Glauber dynamics of the Ising ferromagnet in a field on the centred square lattice

Every site of the centred square lattice (each corner site has 4 axial bonds and 4 diagonal bonds; each centre site has 4 diagonal bonds) has a spin + or −. A configuration's weight has a factor 4/3 per axial bond with equal spins, 5/4 per diagonal bond with equal spins and 3 per +. At rate 1 each site is redrawn given the rest. Bound the generator's least nonzero decay rate Δ, for all large periodic systems whose sides are multiples of 6 cells.

All bounds and ranges are rounded outwards (lower limits down, upper ones up). The percentage width comes from the printed bounds.

Dobrushin's bound. A one-site difference between two coupled copies heals at rate 1. It spreads to a neighbour no faster than its influence, the total variation by which it changes that neighbour's law. So Δ ≥ 1 − Σ influence. Throughout, outside neighbours are treated as independent, even if shared or adjacent, which only adds cases. A site's law, as one neighbour (the partner) changes, with one row for each value of its odds:
other neighbours | odds +:− without the partner | P(+) if the partner is +, − | influence (decimals rounded up)
corner site, axial bond (largest only):
axial ++−, diagonal −−−− | 1024:625 | 4096/5971, 768/1393 | 0.1347
axial +−−, diagonal +−−− | 36:25 | 48/73, 27/52 | 525/3796
axial +−−, diagonal −−−− | 576:625 | 768/1393, 432/1057 | 0.1427
axial −−−, diagonal ++−− | 81:64 | 27/43, 243/499 | 0.1410
axial −−−, diagonal +−−− | 81:100 | 27/52, 243/643 | 0.1414
corner site, diagonal bond (largest only):
axial ++−−, diagonal −−− | 192:125 | 48/73, 768/1393 | 0.1063
axial +−−−, diagonal +−− | 27:20 | 27/43, 27/52 | 243/2236
axial +−−−, diagonal −−− | 108:125 | 27/52, 432/1057 | 0.1106
axial −−−−, diagonal ++− | 1215:1024 | 6075/10171, 243/499 | 0.1104
axial −−−−, diagonal +−− | 243:320 | 243/499, 243/643 | 0.1091
centre site, diagonal bond:
diagonal +++ | 375:64 | 1875/2131, 75/91 | 0.0557
diagonal ++− | 15:4 | 75/91, 3/4 | 27/364
diagonal +−− | 12:5 | 3/4, 48/73 | 27/292
diagonal −−− | 192:125 | 48/73, 768/1393 | 0.1063
With the largest influences rounded up, weighting corner and centre sites 7:4 multiplies each term by the neighbour's weight over the site's, and 1 − max(4·0.1427 + (16/7)·0.1063, 7·0.1106) gives Δ ≥ 0.186.

Pairs. Minus the generator is a sum H of projectors hₓ = 1 − (conditional average over site x), which commute unless adjacent, so H² ≥ H + Σ{h,h′} over bonds. Also {h,h′} ≥ −c(th + h′/t) for any t > 0, with c the two sites' maximal correlation given the rest. The largest distinct values:
bond | their odds without each other | joint weights | c²
axial | 576:625, 576:625 | [[331776,270000], [270000,390625]] | 0.02034
axial | 576:625, 81:64 | [[186624,110592], [151875,160000]] | 0.02010
axial | 576:625, 81:100 | [[186624,172800], [151875,250000]] | 0.02015
axial | 81:100, 81:100 | [[6561,6075], [6075,10000]] | 0.01997
diagonal | 27:20, 192:125 | [[1296,675], [768,625]] | 291600²/(1971·1393·2064·1300) = 0.01154
diagonal | 108:125, 192:125 | [[20736,10800], [19200,15625]] | 0.01174
diagonal | 1215:1024, 192:125 | [[291600,151875], [196608,160000]] | 0.01172
diagonal | 243:320, 192:125 | [[11664,6075], [12288,10000]] | 0.01158
So c ≤ 0.1427 on axial bonds and 0.1084 on diagonal bonds. Then weighting corner and centre sites 9:5 multiplies each term by the neighbour's weight over the site's, and 1 − max(4·0.1427 + (20/9)·0.1084, (36/5)·0.1084) gives Δ ≥ 0.188.

Clusters. A semidefinite program shares the products in H² among the bonds and the connected sets of k sites, so that each set's Σb{h,h′} + Σah is ≥ 0 for every boundary. Then Δ ≥ 1 − Σa, summed over the sets that contain a site.
k | shapes | boundary cases | Δ ≥ (each a constant) | Δ ≥ (each a depends on the neighbours) | unknowns in the latter | seconds
2 | 2 | 290 | 0.195 | 0.529 | 88 | 0.3
3 | 5 | 5908 | 0.215 | 0.573 | 471 | 23
Without the positive products of non-neighbours, k = 3 gives 0.553.

Upper bound. Δ ≤ ⟨H²⟩/⟨H⟩ for any test function. Take Σεₓuₓ, with u = 1, −1 on +, − and ε of one sign, of size 2:1 on corner and centre sites. With dₓ = hₓuₓ, the ratio is 1 + 2Σ_bonds Re(ε*ε′)⟨dd′⟩/Σ_sites |ε|²⟨d²⟩. Each average lies between its extremes over all boundary conditions of a surrounding patch:
patch | ⟨d²⟩ corner | ⟨d²⟩ centre | ⟨dd′⟩ axial | ⟨dd′⟩ diagonal | Δ ≤
14 sites (0.1 s) | 0.233 to 0.401 | 0.459 to 0.562 | −0.0343 to −0.01 | −0.0304 to −0.0139 | 0.824
20 sites (2 s) | 0.236 to 0.328 | 0.462 to 0.5 | −0.021 to −0.0103 | −0.0224 to −0.0142 | 0.784
Per cell, the last is 1 + (−16·0.0103 − 16·0.0142)/(4·0.328 + 0.5). So 0.573 ≤ Δ ≤ 0.784, a width of 27% of the upper bound.